Raising a 2-RDM bound without knowing the answer: 8 electrons in 7 orbitals of CrN(CN)₄⁻ with its C9–N10 bond stretched to 2.90 Å

CrN(CN)₄⁻, square pyramidal at the metal, with its C9–N10 bond stretched from 1.17 to 2.90 Å. We keep 8 electrons in 7 delocalized RHF/6-31G orbitals, named by their main parts, and freeze the other 76. Filled in the mean field: 1 = s(N10), 2 = pz(N10), 3 = σ(C9–N10) − p(C9), 4 = σ(C9–N10) + p(C9). Empty: 5 = σ*(C9–N10), 6 = p(N10), 7 = pz(C9).

H = Σ h_pq E_pq + ½ Σ (pq|rs)(E_pq E_rs − δ_qr E_ps), where E_pq = a_p†a_q + b_p†b_q, and a and b annihilate up and down electrons. Our bounds are for this finite model, defined by these rounded integrals, with h_pq = h_qp, (pq|rs) = (qp|rs) = (rs|pq) and all others zero. Repulsion integrals under 6 were replaced by their mean field. All energies are in millihartree.
h11 = −3829, h22 = −3328, h33 = −2124, h44 = −2583, h55 = −2615, h66 = −3397, h77 = −2039, h13 = 13, h14 = 14, h15 = 90, h27 = 43, h34 = −288, h35 = 182, h36 = 48, h45 = 402, h46 = −6
(11|11) = 683, (11|22) = 659, (11|33) = 215, (11|44) = 373, (11|55) = 378, (11|66) = 678, (11|77) = 178, (22|22) = 686, (22|33) = 209, (22|44) = 354, (22|55) = 360, (22|66) = 635, (22|77) = 176, (33|33) = 438, (33|44) = 325, (33|55) = 386, (33|66) = 212, (33|77) = 456, (44|44) = 355, (44|55) = 384, (44|66) = 362, (44|77) = 337, (55|55) = 463, (55|66) = 368, (55|77) = 424, (66|66) = 727, (66|77) = 176, (77|77) = 602
(12|12) = 135, (13|13) = 13, (14|14) = 57, (15|15) = 52, (16|16) = 139, (24|24) = 14, (25|25) = 14, (26|26) = 36, (34|34) = 47, (35|35) = 44, (37|37) = 23, (45|45) = 137, (46|46) = 15, (47|47) = 13, (56|56) = 14, (57|57) = 23
(11|13) = −11, (11|14) = −22, (11|15) = −19, (11|27) = −14, (11|34) = 96, (11|35) = −80, (11|36) = −15, (11|45) = −175, (22|13) = −10, (22|14) = −18, (22|15) = −22, (22|27) = −15, (22|34) = 88, (22|35) = −74, (22|36) = −14, (22|45) = −160, (33|13) = 10, (33|14) = 18, (33|34) = −54, (33|35) = 54, (33|36) = 10, (33|45) = 91, (44|14) = 6, (44|15) = −9, (44|34) = 7, (44|35) = −11, (55|13) = 8, (55|14) = 16, (55|15) = −15, (55|35) = 17, (55|45) = 36, (66|13) = −10, (66|14) = −18, (66|15) = −23, (66|27) = −13, (66|34) = 91, (66|35) = −76, (66|36) = −17, (66|45) = −166, (77|13) = 12, (77|14) = 24, (77|27) = 8, (77|34) = −70, (77|35) = 66, (77|36) = 13, (77|45) = 142
(12|25) = −7, (13|14) = 27, (13|15) = −24, (13|45) = 9, (14|15) = −51, (14|34) = −7, (14|35) = 8, (14|45) = 18, (15|45) = 6, (16|56) = −8, (23|24) = 7, (23|25) = −6, (24|25) = −13, (27|45) = 7, (34|35) = −21, (34|36) = −6, (34|45) = −64, (35|45) = 55, (36|45) = 10, (36|46) = 6, (36|56) = −6, (37|47) = −6, (37|57) = 6, (46|56) = −14, (47|57) = 13

We want a good lower bound on the energy E of the lowest singlet, and will compare with a trial state only at the end. The variational 2-RDM (two-electron reduced density matrix) lower bound, or bootstrap, is a semidefinite program. Its unknowns are the one- and two-body moments (expectation values), and it minimizes ⟨H⟩ under conditions that the true state meets. The moments that it finds, the minimizer, need not be those of any state. They can be taken real, and averaged over spin rotations and the changes of orbitals' signs that leave H unchanged. We start with the sum rules ⟨N⟩ = 8, ⟨E_pq N⟩ = 8⟨E_pq⟩ and ⟨S²⟩ = 0, and with ⟨O†O⟩ ≥ 0 for every O that removes two electrons (the P condition), adds two (Q) or moves one (G). At each step we try further conditions, going on to larger ones, up to a limit, if none gains much. We shortlist them by their results, and from that list keep the cheapest that gains at least three quarters as much as the best.

For orbital 1, say, α1 = a1†a1, β1 = b1†b1, α1′ = 1 − α1, n1 = E11, m1 = 2 − n1, q1 = n1 − 1, S1 is its spin, and s1 projects on single occupation. Numbers are computed in floating point unless they are called proved. Proved bounds are rounded outwards. Unproved energies and gains can be off by 1 in their last digit, as we round them so that they add up. Working uses the printed numbers, an expectation value given without working uses the unrounded moments, and a 0 may be a small number rounded.

Step 1. P, Q and G give −13791.303. We show a few of the moments, rounded, in units of 10⁻⁴.
moment | meaning | minimizer
m4 | holes in orbital 4 | 4656
n5 | electrons in σ*(C9–N10) | 3566
q3 | excess electrons in orbital 3 | 1021
m4n5 | holes in orbital 4 times electrons in σ*(C9–N10) | 6064
q3m4 | excess electrons in orbital 3 times holes in orbital 4 | 1105
q2q7 | excess electrons in pz(N10) times excess electrons in pz(C9) | −565
S6·S7 | spin correlation of p(N10) and pz(C9) | −5095
S2·S3 | spin correlation of pz(N10) and orbital 3 | −4334
S2·S7 | spin correlation of pz(N10) and pz(C9) | −3909
E54² | a pair from orbital 4 to σ*(C9–N10) | −5577
E34 | an electron from orbital 4 to orbital 3 | 2455
E53E54 | electrons from orbital 3 to σ*(C9–N10) and from orbital 4 to σ*(C9–N10) | −2403

Erdahl's T1 condition is ⟨O†O + OO†⟩ ≥ 0 for any sum O of products of three annihilators. The three-body terms cancel. T2 is like T1, but for products of a creator followed by two annihilators. The negative eigenvalues of the whole T1 matrix, over spin orbitals, add up to −16351 in those units, with most weight on products of the orbitals 245 (9%), 457 (7%), 236 (6%) and 235 (5%). Those of T2 add up to −82357, led by 3†45 (3%), 5†35 (2%), 5†57 (2%) and 3†26 (2%).

To find the numbered tests, we scan thousands of simple inequalities at the minimizer, and pick a few that it breaks, favouring short ones with a large estimated gain.

(1) This tests the amplitude for moving an electron from orbital 3 to p(N10) with the T2 operators u = b3†a7b7, v = b6†a7b7 and w = b5†a7b7, writing (u,v) for ⟨u†v + vu†⟩.
(u,u) = ⟨β3′α7β7 + β3α7′β7′⟩ = ⟨½ − ½ s7 − ½ q3q7⟩ = 5000 − ½(9394) − ½(−72) = 339
(v,v) = ⟨β6′α7β7 + β6α7′β7′⟩ = ⟨½ − ½ s7 − ½ q6q7⟩ = 5000 − ½(9394) − ½(61) = 272.5
(w,w) = ⟨β5′α7β7 + β5α7′β7′⟩ = ⟨½ + ½ q7 − ½ s7 − ½ n5q7⟩ = 5000 + ½(−559) − ½(9394) − ½(−374) = 210.5
(u,v) = ⟨b6†b3 − b6†b3α7 − b6†b3β7⟩ = ⟨−½ E63q7⟩ = −½(−1170) = 585
(u,w) = ⟨b5†b3 − b5†b3α7 − b5†b3β7⟩ = ⟨−½ E53q7⟩ = −½(−359) = 179.5
(v,w) = ⟨b5†b6 − b5†b6α7 − b5†b6β7⟩ = ⟨−½ E56q7⟩ = −½(112) = −56
For O = 2u − 2v − w, (O,O) = 4(339) + 4(272.5) + 210.5 − 8(585) − 4(179.5) + 4(−56) = −2965.5, which is impossible.

(2) An orbital that is empty or doubly occupied acts as a spin ½ (Anderson's pseudospin), which adding a pair flips. W = ¼[(n5 − 1)(n6 − 1) − (E56² + E65²)] is a product of the pseudospins of σ*(C9–N10) and p(N10). It is ¼ or −¾ if neither is singly occupied, and otherwise 0. So W ≤ ¼(1 − s6).
⟨¼(1 − s6) − W⟩ = ⟨¼ + ¼ q6 − ¼ s6 − ¼ n5q6 + ½ E56²⟩ = 2500 + ¼(100) − ¼(9831) − ¼(324) + ½(−157) ≈ −92, which is impossible.

T2′ extends T2 by letting each of its two squares add its own single annihilators, on any of the same orbitals, to O. Braces limit O to some orbitals. Three sets in braces give the orbitals for each of O's three factors. We can ask that a few orbitals have a positive reduced density matrix, with only the electron numbers and spins that the other orbitals can complete. Its higher moments are new unknowns, shared with any other condition on those orbitals.
A condition's cost is its number of Lagrange multipliers: one for an equation or inequality, and r(r + 1)/2 for each spin block with r rows, which makes 3724 for P, Q and G. Its least eigenvalue is that of its matrix at the current minimizer, in the moments' units, with a row for each distinct product of operators. Its gain is the rise in the bound when we add it and solve again. A density matrix has a row for each allowed state. Higher moments are chosen to make the least eigenvalue as large as possible, even where kept conditions share them.
To search for good orbitals for a type of condition, we estimate the gains of many choices, solve with up to three of the most promising, and list the best. Other candidates may just take the orbitals of a numbered test. In all we solve with 16 conditions, and list 8.
condition | cost | least eigenvalue | gain
(1) with any coefficients | 6 | −331 | 0.266
T2 on {3,5,6}†{7}{7} | 6 | −331 | 0.266
(2) for every choice of orbitals | 42 | – | 0.043
T2′ on {5,6} | 81 | −90 | 0.029
density matrix of {3,4,5} | 105 | −45 | 2.349
T1 on {3,4,5,6} | 220 | −570 | 3.498
T1 on {4,5}{2,3,7}{3,4,5} | 281 | −569 | 3.575
T2′ on {2,3,6}†{4,5}{3,4,5} | 640 | −453 | 2.737
We keep T1 on {3,4,5,6}, and the bound rises to −13787.805.

Step 2. From here on we mostly pick moments that have changed a lot, or that a test below depends on.
moment | meaning | last minimizer | minimizer
q2q6 | excess electrons in pz(N10) times excess electrons in p(N10) | −121 | −233
S1·S2 | spin correlation of s(N10) and pz(N10) | 3 | 5
S2·S7 | spin correlation of pz(N10) and pz(C9) | −3909 | −4641
S3·S4 | spin correlation of orbital 3 and orbital 4 | −60 | −313
E34E54 | electrons from orbital 4 to orbital 3 and from orbital 4 to σ*(C9–N10) | 1646 | 1881

The negative eigenvalues of T1 add up to −10119, led by 245 (12%), 457 (7%), 337 (6%) and 235 (5%). Those of T2 add up to −55721, led by 2†37 (3%), 5†35 (3%), 7†26 (2%) and 2†67 (2%).

(3) The spin of pz(N10) can couple to s(N10) only while that holds one electron, and S1·S2 is −¾ in a singlet and ¼ in a triplet. So S1·S2 ≤ ¼ s1.
⟨¼ s1 − S1·S2⟩ = ¼(6) − 5 = −3.5, which is impossible.

(4) X = q2 + q6, the electrons in pz(N10) and p(N10) less 2, takes integer values, so X² ≥ X.
⟨X⟩ = ⟨q2 + q6⟩ = 665 + 173 = 838
⟨X²⟩ = ⟨2 − s2 − s6 + 2 q2q6⟩ = 20000 − 9260 − 9746 + 2(−233) = 528
⟨½X(X − 1)⟩ = ½(528) − ½(838) = −155, which is impossible.

We solve with 18 conditions, and list 10.
condition | cost | least eigenvalue | gain
(3) alone | 1 | – | 0.012
(4) alone | 1 | – | 0.239
density matrix of {1,2} | 15 | −1.8 | 0.012
(4) for every choice of orbitals | 21 | – | 0.239
density matrix of {2,3,6} | 105 | −30 | 0.950
T2′ on {2,3,7}†{6}{2,6} | 159 | −253 | 0.273
T1 on {4,5}{2,3,7}{3,4,5} | 281 | −513 | 2.396
density matrices of {2,3,6}, {2,4,5}, {3,4,5} and {3,6,7} | 420 | −40 | 1.746
T1 on {2,7}{3,4,5,7}{3,4,5,7} | 451 | −539 | 3.245
T1 on {2,3,4,5,7} | 875 | −547 | 3.276
We keep T1 on {2,7}{3,4,5,7}{3,4,5,7}, and the bound rises to −13784.560.

Step 3.
moment | meaning | last minimizer | minimizer
S2·S5 | spin correlation of pz(N10) and σ*(C9–N10) | 21 | −482
S4·S7 | spin correlation of orbital 4 and pz(C9) | 261 | −56
E34 | an electron from orbital 4 to orbital 3 | 2512 | 2497
E63q7 | an electron from orbital 3 to p(N10), times excess electrons in pz(C9) | −720 | −898
E32E76 | electrons from pz(N10) to orbital 3 and from p(N10) to pz(C9) | −1800 | −3839

The negative eigenvalues of T1 add up to −4699, led by 226 (13%), 266 (13%), 377 (11%) and 337 (10%). Those of T2 add up to −30258, led by 6†37 (5%), 3†26 (5%), 7†26 (5%) and 2†37 (4%).

(5) This tests the amplitude for moving an electron from orbital 3 to p(N10) with the T2′ operators u = b3†a6b6, v = β7a6, w = α7′a6 and x = b2†b6a7.
(u,u) = ⟨β3′α6β6 + β3α6′β6′⟩ = ⟨½ − ½ s6 − ½ q3q6⟩ = 193
(v,v) = ⟨α6β7 + α6′β7⟩ = ⟨½ + ½ q7⟩ = 4758
(w,w) = ⟨α6α7′ + α6′α7′⟩ = ⟨½ − ½ q7⟩ = 5242
(x,x) = ⟨β2′β6α7 + β2β6′α7′⟩ = ⟨¼ − ¼ q2q6 − ¼ q2q7 + ¼ q6q7 − ⅓ S2·S6 + ⅓ S2·S7 − ⅓ S6·S7⟩ = 1861
(u,v) = ⟨−b6†b3β7⟩ = ⟨−⅙ E63 − ⅙ E63q7 + ⅙ E73E67⟩ = 767
(u,w) = ⟨−b6†b3 + b6†b3α7⟩ = ⟨−⅙ E63 + ⅓ E63q7 + ⅙ E73E67⟩ = 318
(u,x) = ⟨a7†b3†b2a6⟩ = ⟨⅓ E32E76 + ⅙ E72E36⟩ = −641
(v,w) = ⟨β7 − α7β7⟩ = ⟨½ s7⟩ = 4749
(v,x) = 0
(w,x) = ⟨a7†b6†b2a6⟩ = ⟨⅙ E72 + ⅙ E72q6 + ⅓ E62E76⟩ = 115
For O = 5u − 3v + 2w + x, (O,O) = 25(193) + 9(4758) + 4(5242) + 1861 − 30(767) + 20(318) + 10(−641) − 12(4749) − 6(0) + 4(115) = −9112, which is impossible.

We solve with 14 conditions, and list 8.
condition | cost | least eigenvalue | gain
T2′ on {2,3,7}†{6}{6,7} | 159 | −299 | 0.258
T1 on {2,3,6,7} | 220 | −496 | 0.725
T2′ on {3,6}†{2,7}{3,6} | 336 | −402 | 0.372
density matrices of {1,4,5}, {2,3,6}, {3,4,5} and {3,6,7} | 420 | −32 | 1.498
T1 on {2,3,7}{3,4,6}{2,4,6,7} | 721 | −507 | 1.019
T1 on {2,3,4,5,7} | 875 | −44 | 0.031
density matrix of {3,4,5,7} | 902 | −2.5 | 3.784
density matrix of {2,3,6,7} | 902 | −18 | 1.969
The last addition has cut the gain of T1 on {2,3,4,5,7} from 3.276 to 0.031. We keep the density matrix of {3,4,5,7}, and the bound rises to −13780.776.

Step 4.
moment | meaning | last minimizer | minimizer
q7 | excess electrons in pz(C9) | −485 | −224
s7 | pz(C9) singly occupied | 9497 | 9757
n5q7 | electrons in σ*(C9–N10) times excess electrons in pz(C9) | −712 | −124
E32E76 | electrons from pz(N10) to orbital 3 and from p(N10) to pz(C9) | −3839 | −4370
E54E36 | electrons from orbital 4 to σ*(C9–N10) and from p(N10) to orbital 3 | 1315 | 703

The negative eigenvalues of T1 add up to −4896, led by 266 (15%), 226 (15%), 377 (12%) and 337 (10%). Those of T2 add up to −32353, led by 7†26 (5%), 2†37 (5%), 3†26 (5%) and 6†37 (5%).

(6) This tests the amplitude for moving two electrons from pz(N10) and p(N10) to orbital 3 and pz(C9) with the T2 operators u = b6†a7b7, v = b3†a7b7 and w = a3†a2a7.
(u,u) = ⟨β6′α7β7 + β6α7′β7′⟩ = ⟨½ − ½ s7 − ½ q6q7⟩ = 102
(v,v) = ⟨β3′α7β7 + β3α7′β7′⟩ = ⟨½ − ½ s7 − ½ q3q7⟩ = 157
(w,w) = ⟨α2α3′α7 + α2′α3α7′⟩ = ⟨¼ − ¼ q2q3 + ¼ q2q7 − ¼ q3q7 − ⅓ S2·S3 + ⅓ S2·S7 − ⅓ S3·S7⟩ = 1593
(u,v) = ⟨b6†b3 − b6†b3α7 − b6†b3β7⟩ = ⟨−½ E63q7⟩ = 262
(u,w) = ⟨−a3†b7†b6a2⟩ = ⟨−⅓ E32E76 − ⅙ E72E36⟩ = 737
(v,w) = ⟨−a3†b7†b3a2⟩ = ⟨−⅙ E72 − ⅙ E72q3 − ⅓ E32E73⟩ = 176
For O = 4u − 2v − w, (O,O) = 16(102) + 4(157) + 1593 − 16(262) − 8(737) + 4(176) = −5531, which is impossible.

We solve with 23 conditions, and list 12. From a long list like this one we also drop some at random, but never the best of all.
condition | cost | least eigenvalue | gain
(6) alone | 1 | – | 0.153
T2′ on {1,7} | 81 | −0.47 | 0.001
T1 on {7}{3,4,7}{2,3,4,6} | 151 | −213 | 0.492
T2′ on {2,3}†{2,6,7}{2,6,7} | 372 | −312 | 0.410
density matrices of {1,3,4}, {1,4,5}, {2,3,6} and {3,6,7} | 420 | −18 | 0.940
T1 on {2,3,4,6,7} | 875 | −445 | 0.949
density matrices of {2,3,4,6} and {3,4,6,7} | 1804 | −6.5 | 1.444
T1 on {2,3,4,5,6,7} | 2695 | −466 | 1.362
T2′ on {2,3,4,6} | 2928 | −225 | 0.673
T2′ on {2,3,6}†{2,3,4,7}{2,3,6,7} | 3625 | −585 | 0.902
all of T1 | 6958 | −466 | 1.712
T2′ on {3,4,5,7}†{3,4,6}{2,3,4,5,6,7} | 8436 | −490 | 1.893
We keep the density matrices of {2,3,4,6} and {3,4,6,7}, and the bound rises to −13779.332.

Step 5.
moment | meaning | last minimizer | minimizer
s2 | pz(N10) singly occupied | 9756 | 9838
S2·S7 | spin correlation of pz(N10) and pz(C9) | −4470 | −4661
S4·S6 | spin correlation of orbital 4 and p(N10) | −824 | −926
E63q2 | an electron from orbital 3 to p(N10), times excess electrons in pz(N10) | 483 | 13
E54E36 | electrons from orbital 4 to σ*(C9–N10) and from p(N10) to orbital 3 | 703 | 18

The negative eigenvalues of T1 add up to −4294, led by 226 (15%), 266 (14%), 377 (14%) and 337 (11%). Those of T2 add up to −27844, led by 2†37 (6%), 7†26 (6%), 3†26 (5%) and 6†37 (5%).

(7) This tests the amplitude for moving two electrons from pz(N10) and p(N10) to orbital 3 and pz(C9) with the T2 operators u = b3†a2b2, v = b6†a2b2, w = b3†b2a7 and x = b6†a2b7.
(u,u) = ⟨α2β2β3′ + α2′β2′β3⟩ = ⟨½ − ½ s2 − ½ q2q3⟩ = 72
(v,v) = ⟨α2β2β6′ + α2′β2′β6⟩ = ⟨½ − ½ s2 − ½ q2q6⟩ = 86
(w,w) = ⟨β2β3′α7 + β2′β3α7′⟩ = ⟨¼ − ¼ q2q3 + ¼ q2q7 − ¼ q3q7 − ⅓ S2·S3 − ⅓ S2·S7 + ⅓ S3·S7⟩ = 5919
(x,x) = ⟨α2β6′β7 + α2′β6β7′⟩ = ⟨¼ − ¼ q2q6 + ¼ q2q7 − ¼ q6q7 + ⅓ S2·S6 − ⅓ S2·S7 − ⅓ S6·S7⟩ = 6317
(u,v) = ⟨b6†b3 − b6†b3α2 − b6†b3β2⟩ = ⟨−½ E63q2⟩ = −7
(u,w) = ⟨−a7†a2β2 + a7†a2β3⟩ = ⟨−⅙ E72 + ½ E72m2 + ⅓ E72q3 + ⅙ E32E73⟩ = −560
(u,x) = ⟨b3†b7†b6b2⟩ = ⟨⅙ E32E76 − ⅙ E72E36⟩ = −1431
(v,w) = ⟨a7†b6†b3a2⟩ = ⟨⅙ E62E73 + ⅓ E72E63⟩ = 92
(v,x) = ⟨b7†b2α2 − b7†b2β6⟩ = ⟨⅓ E72 − ½ E72m2 − ⅙ E72q6 + ⅙ E62E76⟩ = 457
(w,x) = 0
For O = 6u − 2v + w + x, (O,O) = 36(72) + 4(86) + 5919 + 6317 − 24(−7) + 12(−560) + 12(−1431) − 4(92) − 4(457) + 2(0) = −10748, which is impossible.

Doublet or quartet limits O to that spin.
We solve with 10 conditions, and list 9.
condition | cost | least eigenvalue | gain
(7) alone | 1 | – | 0.115
density matrices of {1,3,4}, {1,4,5}, {1,5,7} and {2,6,7} | 420 | −12 | 0.500
density matrix of {2,3,6,7} | 902 | −13 | 0.694
T2′ on {2,3,4,6,7}†{7}{2,3,5,6,7} | 1863 | −395 | 0.539
T2 on {2,3,6,7} | 2380 | −544 | 0.403
all of T1 | 6958 | −418 | 1.023
quartet T2 on {1,2,3,5,6,7}†{1,3,4,5,6,7}{2,3,4,5,6,7} | 8001 | −293 | 0.400
T2′ on {3,4,5,7}†{3,4,6}{2,3,4,5,6,7} | 8436 | −412 | 0.885
T2′ on {2,3,4,5,6,7}†{2,3,4,6,7}{2,3,5,6,7} | 27531 | −914 | 1.261
We keep all of T1, and the bound rises to −13778.309.

We stop here, as the conditions' gains have become small next to their total so far.

How much is still missing? The bound has risen by 12.994, while the sum of T2's negative eigenvalues, in units of 10⁻³, has gone from −8236 to −121. But that sum can't see what T2 itself misses, so a small one doesn't mean a small gap. To know, we need an upper bound.
A configuration lists the number of electrons in each orbital. The upper bound comes from a trial state, here the lowest singlet eigenvector, at −13776.023. Its main configurations, with their weights rounded down, are 2112011 61.2%, 2121011 12.8%, 2111111 9.5%, 2110211 8.2%, 2120111 2.7%, 2102111 2.5%. So the gap was 15.280 and is now 2.286, with 85% of it closed.

These five additions cost 10335. Leaving out each addition in turn would lose 0.000, 0.000, 2.893, 0.755 and 1.023. So T1 on {2,7}{3,4,5,7}{3,4,5,7}, for one, could now be dropped. For comparison, P, Q and G would leave 6.669 with all of T1 at a cost of 6958, or 2.476 with all of T2′ at a cost of 74781.

For the conditions that we kept, the Lagrange multipliers write H as a constant plus terms with nonnegative expectation values (a sum-of-squares certificate, too long to print). Rounding them and the trial state, checking in exact arithmetic and rounding the result outwards proves −13778.310 ≤ E ≤ −13776.023.
Evaluating the certificate in the trial state shows where the remaining gap is, rounded so as to add up: 0.013 in P, 0.316 in Q, 0.675 in G, 0.422 in the density matrix of {3,4,5,7}, 0.205 in the density matrices of {2,3,4,6} and {3,4,6,7} and 0.655 in all of T1. The other conditions have under 0.001 each.